Ground-state bootstrap of a loop of three Josephson junctions

Superconducting islands 1 and 2 and the ground, 0, are joined by the junctions 1–0, 1–2 (flux phase π/2) and 2–0. A junction of the default area, 1, has capacitance C and Josephson energy 1, in units of e²/2C. A further capacitance 2C joins 1–2. H = 4nᵀc⁻¹n + V, where c is the capacitance matrix in units of C, nⱼ = −i ∂/∂φⱼ counts Cooper pairs, with no cut-off, and
  V = −cos φ₁ − cos φ₂ + sin(φ₁ − φ₂).
Bound the ground energy E₀ on both sides.

Bounds, including derived ones, are rounded outwards (lower ones down, upper ones up). Gaps and growth factors come from the printed numbers.

Here c = [4, −3; −3, 4], so the charging energy is (16n₁² + 24n₁n₂ + 16n₂²)/7. The ground state is invariant under (φ₁, φ₂) → (−φ₂, −φ₁). For an angle θ, write i[H, θ] = 2κm with [θ, m] = i, and V′ = i[m, V]. The stationarity of m sin tθ is the recursion 2κt⟨m cos tθ m⟩ = ⟨V′ sin tθ⟩ − ½κt³⟨cos tθ⟩. For instance, at t = 1:
  θ = φ₁: κ = 16/7, m = n₁ + 0.75n₂, V′ = sin φ₁ + 0.75 sin φ₂ + 0.25 cos(φ₁ − φ₂)
    ⟨m cos θ m⟩ = (28 − 64⟨cos φ₁⟩ + 7⟨sin φ₂⟩ − 28⟨cos 2φ₁⟩ − 21⟨cos(φ₁ + φ₂)⟩ + 21⟨cos(φ₁ − φ₂)⟩ + 7⟨sin(2φ₁ − φ₂)⟩)/256
  θ = φ₁ − φ₂: κ = 8/7, m = 0.5n₁ − 0.5n₂, V′ = 0.5 sin φ₁ − 0.5 sin φ₂ + cos(φ₁ − φ₂)
    ⟨m cos θ m⟩ = (7⟨cos φ₁⟩ + 7⟨cos φ₂⟩ − 16⟨cos(φ₁ − φ₂)⟩ − 7⟨cos(2φ₁ − φ₂)⟩ − 7⟨cos(φ₁ − 2φ₂)⟩ + 14⟨sin(2φ₁ − 2φ₂)⟩)/64

For a real periodic F, H is the local energy ε = (H exp F)/exp F plus a positive form in the operators ∂ⱼ − ∂ⱼF. Take
  F = 0.3 cos φ₁ + 0.3 cos φ₂ − 0.4 sin(φ₁ − φ₂)
  ∂₁F = −0.3 sin φ₁ − 0.4 cos(φ₁ − φ₂)
  ∂₂F = −0.3 sin φ₂ + 0.4 cos(φ₁ − φ₂)
  ε = (−52 − 55 cos φ₁ + 12 sin φ₁ − 55 cos φ₂ − 12 sin φ₂ + 18 cos 2φ₁ + 27 cos(φ₁ + φ₂) − 27 cos(φ₁ − φ₂) + 95 sin(φ₁ − φ₂) + 18 cos 2φ₂ − 12 sin(2φ₁ − φ₂) − 12 sin(φ₁ − 2φ₂) − 16 cos(2φ₁ − 2φ₂))/175
A sum of squares proves ε ≥ −1.2, so E₀ ≥ −1.2. With more harmonics,
  F = 0.35 cos φ₁ + 0.35 cos φ₂ − 0.01 cos 2φ₁ − 0.01 cos(φ₁ + φ₂) + 0.05 cos(φ₁ − φ₂) − 0.48 sin(φ₁ − φ₂) − 0.01 cos 2φ₂
  ε = (−7252 − 3150 cos φ₁ + 1680 sin φ₁ − 3150 cos φ₂ − 1680 sin φ₂ + 850 cos 2φ₁ + 2295 cos(φ₁ + φ₂) − 2703 cos(φ₁ − φ₂) + 7900 sin(φ₁ − φ₂) + 850 cos 2φ₂ − 280 cos 3φ₁ − 455 cos(2φ₁ + φ₂) + 385 cos(2φ₁ − φ₂) − 1680 sin(2φ₁ − φ₂) − 455 cos(φ₁ + 2φ₂) + 385 cos(φ₁ − 2φ₂) − 1680 sin(φ₁ − 2φ₂) − 280 cos 3φ₂ + 8 cos 4φ₁ + 14 cos(3φ₁ + φ₂) − 10 cos(3φ₁ − φ₂) + 96 sin(3φ₁ − φ₂) + 19 cos(2φ₁ + 2φ₂) − 2291 cos(2φ₁ − 2φ₂) − 480 sin(2φ₁ − 2φ₂) + 14 cos(φ₁ + 3φ₂) − 10 cos(φ₁ − 3φ₂) + 96 sin(φ₁ − 3φ₂) + 8 cos 4φ₂)/17500
Now ε ≥ −1.02, so E₀ ≥ −1.02.

At level L, an operator O combines products of up to L of V's exponentials, and of up to L − 1 with one nⱼ. Every state has ⟨O†O⟩ ≥ 0, and the ground state is stationary and has ⟨O†[H, O]⟩ ≥ 0 too. The least and greatest ⟨H⟩ that they allow bound E₀, by exactly checked semidefinite duals. The gap is from the lower bound to the best trial energy, relative to the energy gained from V, −E₀ ≈ 0.773.

L | operators | lower, from ⟨O†O⟩ alone | lower | upper | gap | seconds
1 | 9 | −1.022 | −0.914 | none | 0.18 | 0.05
2 | 33 | −0.791 | −0.7743 | −0.038 | 0.0015 | 0.3
3 | 75 | −0.7744 | −0.77312957 | −0.407 | 7.6×10⁻⁷ | 4

Trial states give E₀ ≤ −0.463 (a product state) and E₀ ≤ −0.77312898 (all |nⱼ| ≤ 15). The bootstrap's upper bound can't pass about −0.64, the ground energy with n shifted by (0, 0.5), whose commutators are the same. With constraints left out at level 2:

restriction | lower | distance from the best trial energy grows by
no exponential multiplies an nⱼ | −0.804 | ×26
only multiples of one term's angle | −0.7766 | ×3.0
⟨O†[H, O]⟩ ≥ 0 only at level 1, stationarity kept | −0.788 | ×13
no product of two exponentials | −0.804 | ×26
no new operator uses φ₁ − φ₂ | −0.803 | ×26

The constraints bound other means too. The last two columns are uncertified.

mean of | certified at level 2, with ⟨H⟩ ≤ the trial energy | an optimum of ⟨O†O⟩ ≥ 0 at level 1 | product state
cos φ₁ | [0.393, 0.414] | 0.47 | 0.41
sin(φ₁ − φ₂) | [−0.586, −0.560] | −0.59 | −0.12
n₁² | [0.276, 0.304] | 0.23 | 0.11
n₁n₂ | [−0.222, −0.197] | −0.16 | 0 within 10⁻⁴
cos(φ₁ − φ₂) | [0.218, 0.238] | 0.27 | 0.15

O = cos φ₁ + 0.8 sin φ₁ − cos φ₂ + 0.8 sin φ₂ has zero mean, ⟨O[H, O]⟩ ≤ 5.774 and ⟨O²⟩ ≥ 2.168, so E₁ − E₀ ≤ 2.664 (diagonalization gives 1.431). With a flux phase of 0 on junction 1–2 instead, level 2 and a trial state put E₀ in [−0.9727, −0.9706], lower by at least 0.197. With a flux phase of π on junction 1–2 instead, level 2 and a trial state put E₀ in [−0.50039, −0.50008], higher by at least 0.272. Second-order perturbation theory gives −0.875, which is provably too low. The harmonic approximation min V + ½Σω, with min V ≈ −2.5981 and ω ≈ 1.723, 2.632, gives −0.4206, which is provably too high.